Building a superpotential for a Coulomb potential with an exponential well in four dimensions, one function at a time

In the continuum in four dimensions, H = −½∇² + V(r) in atomic units, with V(r) = −1/r − 8e^(−0.25r). Bound the lowest level E with ℓ = 0 and with ℓ = 2 by factorizing H. Errors are relative to the binding energy.

Bounds are rounded outwards (lower ones down, upper ones up). Errors come from the printed numbers, unless stated otherwise.

For ℓ = 0 and any φ(r), let A = d/dr − 3/(2r) + φ. On reduced radial functions H = ½A†A + L, where L = V + ½(φ′ + 3φ/r − φ²), so E ≥ inf L (Barta), as A†A ≥ 0. If the solution of Au = 0 has a finite norm and energy, it gives the upper bound ⟨L⟩. Maximizing inf L is a convex problem. Of 27 candidate terms, each step adds the one that does best and can be rounded and proved in interval arithmetic, with near ties going to the shorter formula. A few of the others, picked by rank, are compared with it, using unrounded and uncertified optima. The tables give each step's bounds, L at a few radii, and the time to round and prove the lower bound. Errors are measured from the middle of the node count's interval.

1. Alone, a constant leaves an error of 6.0%. Using 1/(5 + r) instead would make it 1.4 times as large, and using e^(−0.2r) instead would make it 1.5 times as large. With φ = 1.6, L = 1.4/r − 1.28 − 8e^(−0.25r) ≥ −6.12, tightest at r ≈ 0.94. Here u = r^(3/2) exp(−1.6r).
2. Adding e^(−0.5r) removes 99% of the error. That gain would be 99% as large with r e^(−0.2r), 92% with r/(25 + r²) and under 1% with 1/r. With φ = 2.9 − 2.1996e^(−0.5r), L = 3.35/r − 4.205 − 8e^(−0.25r) − 3.2994e^(−0.5r)/r + 6.92874e^(−0.5r) − 2.41912008e^(−r) ≥ −5.7759, tightest at r ≈ 0.57 and 1.5. Here u = r^(3/2) exp(−2.9r − 4.3992e^(−0.5r)).
3. Adding r/√(4 + r²) removes 37% of the error. That gain would be 99% as large with r e^(−2r), 34% with r e^(−0.25r²) and under 1% with 1/r. With φ = 3.4 − 2.708e^(−0.5r) − 0.4265r/√(4 + r²), L = 4.1/r − 5.78 − 8e^(−0.25r) − 0.853/√(4 + r²) + 1.4501r/√(4 + r²) − 4.062e^(−0.5r)/r + 9.8842e^(−0.5r) − 0.090951125r²/(4 + r²) − 1.154962r e^(−0.5r)/√(4 + r²) + 0.21325r²/(4 + r²)^(3/2) − 3.666632e^(−r) ≥ −5.7746, tightest at r ≈ 0.67 and 1.8.
4. Adding r e^(−0.04r²) removes 90% of the error. That gain would be 94% as large with r/(25 + r²). With φ = 3.93 − 3.2606e^(−0.5r) − 0.686r/√(4 + r²) − 0.083r e^(−0.04r²), φ′ = 1.6303e^(−0.5r) − 2.744/(4 + r²)^(3/2) + 0.00332(2r² − 25)e^(−0.04r²) and L ≥ −5.7726, tightest at r ≈ 0.31, 0.86 and 1.8.

A validated node count gives −5.77236574 < E < −5.77236572.
step | lower | error | upper | error | L(0.2) | L(0.65) | L(1.1) | L(1.6) | L(3) | time
1 | −6.12 | 6.0% | −5.707 | 1.1% | −1.89 | −5.93 | −6.08 | −5.77 | −4.59 | 7 ms
2 | −5.7759 | 0.061% | −5.772334 | 0.00055% | −5.7032 | −5.7755 | −5.7744 | −5.7755 | −5.6871 | 30 ms
3 | −5.7746 | 0.039% | −5.7723596 | 0.00011% | −5.7094 | −5.7746 | −5.7731 | −5.7742 | −5.7379 | 70 ms
4 | −5.7726 | 0.0041% | −5.77236525 | 8.3×10⁻⁶% | −5.77149 | −5.77249 | −5.77250 | −5.77251 | −5.7596 | 0.1 s

Refitting without one term multiplies the final unrounded error by 56 (a constant), 45 (e^(−0.5r)), 15 (r/√(4 + r²)) and 9.7 (r e^(−0.04r²)). At step 4 the dual optimum (uncertified), the lowest-energy distribution that these terms can't rule out, puts probabilities 0.066, 0.607 and 0.327 at r ≈ 0.303, 0.892 and 1.78. Its ⟨r⟩ ≈ 1.14 and ⟨V⟩ ≈ −7.13 compare with the true 1.14 and −7.14.

For ℓ = 2, L = V + ½(φ′ + 7φ/r − φ²).

1. Alone, a constant leaves an error of 5.8%. Using 1/(10 + r) instead would make it 1.3 times as large, and using e^(−0.1r) instead would make it 1.4 times as large. With φ = 1.7, L = 4.95/r − 1.445 − 8e^(−0.25r) ≥ −3.83, tightest at r ≈ 2.0. Here u = r^(7/2) exp(−1.7r).
2. Adding e^(−0.5r) removes 93% of the error. That gain would be 93% as large with r e^(−r). With φ = 2.41 − 2.119e^(−0.5r), L = 7.435/r − 2.90405 − 8e^(−0.25r) − 7.4165e^(−0.5r)/r + 5.63654e^(−0.5r) − 2.2450805e^(−r) ≥ −3.635, tightest at r ≈ 0.26 and 2.2. Here u = r^(7/2) exp(−2.41r − 4.238e^(−0.5r)).
3. Adding r/(100 + r²) removes 93% of the error. That gain would be 99.9% as large with r e^(−0.1r). With φ = 1.94 − 1.57e^(−0.5r) + 14.18r/(100 + r²), L = 5.79/r − 1.8818 − 8e^(−0.25r) − 5.495e^(−0.5r)/r + 3.4383e^(−0.5r) + 56.72/(100 + r²) − 27.5092r/(100 + r²) − 1.23245e^(−r) + 22.2626r e^(−0.5r)/(100 + r²) − 114.7162r²/(100 + r²)² ≥ −3.6208, tightest at r ≈ 1.5 and 2.8.

A validated node count gives −3.61968995 < E < −3.61968994.
step | lower | error | upper | error | L(0.9) | L(1.6) | L(2.2) | L(2.9) | L(4) | time
1 | −3.83 | 5.8% | −3.575 | 1.2% | −2.33 | −3.71 | −3.81 | −3.61 | −3.15 | 4 ms
2 | −3.635 | 0.42% | −3.61918 | 0.014% | −3.604 | −3.623 | −3.635 | −3.616 | −3.518 | 20 ms
3 | −3.6208 | 0.031% | −3.6196858 | 0.00011% | −3.6038 | −3.6207 | −3.6203 | −3.6207 | −3.6126 | 40 ms

At step 3 the dual optimum (uncertified), the lowest-energy distribution that these terms can't rule out, puts probabilities 0.417 and 0.583 at r ≈ 1.50 and 2.78. Its ⟨r⟩ ≈ 2.25 and ⟨V⟩ ≈ −5.11 compare with the true 2.25 and −5.10.

These factorizations alone put the excitation energy between 2.1515 and 2.1530.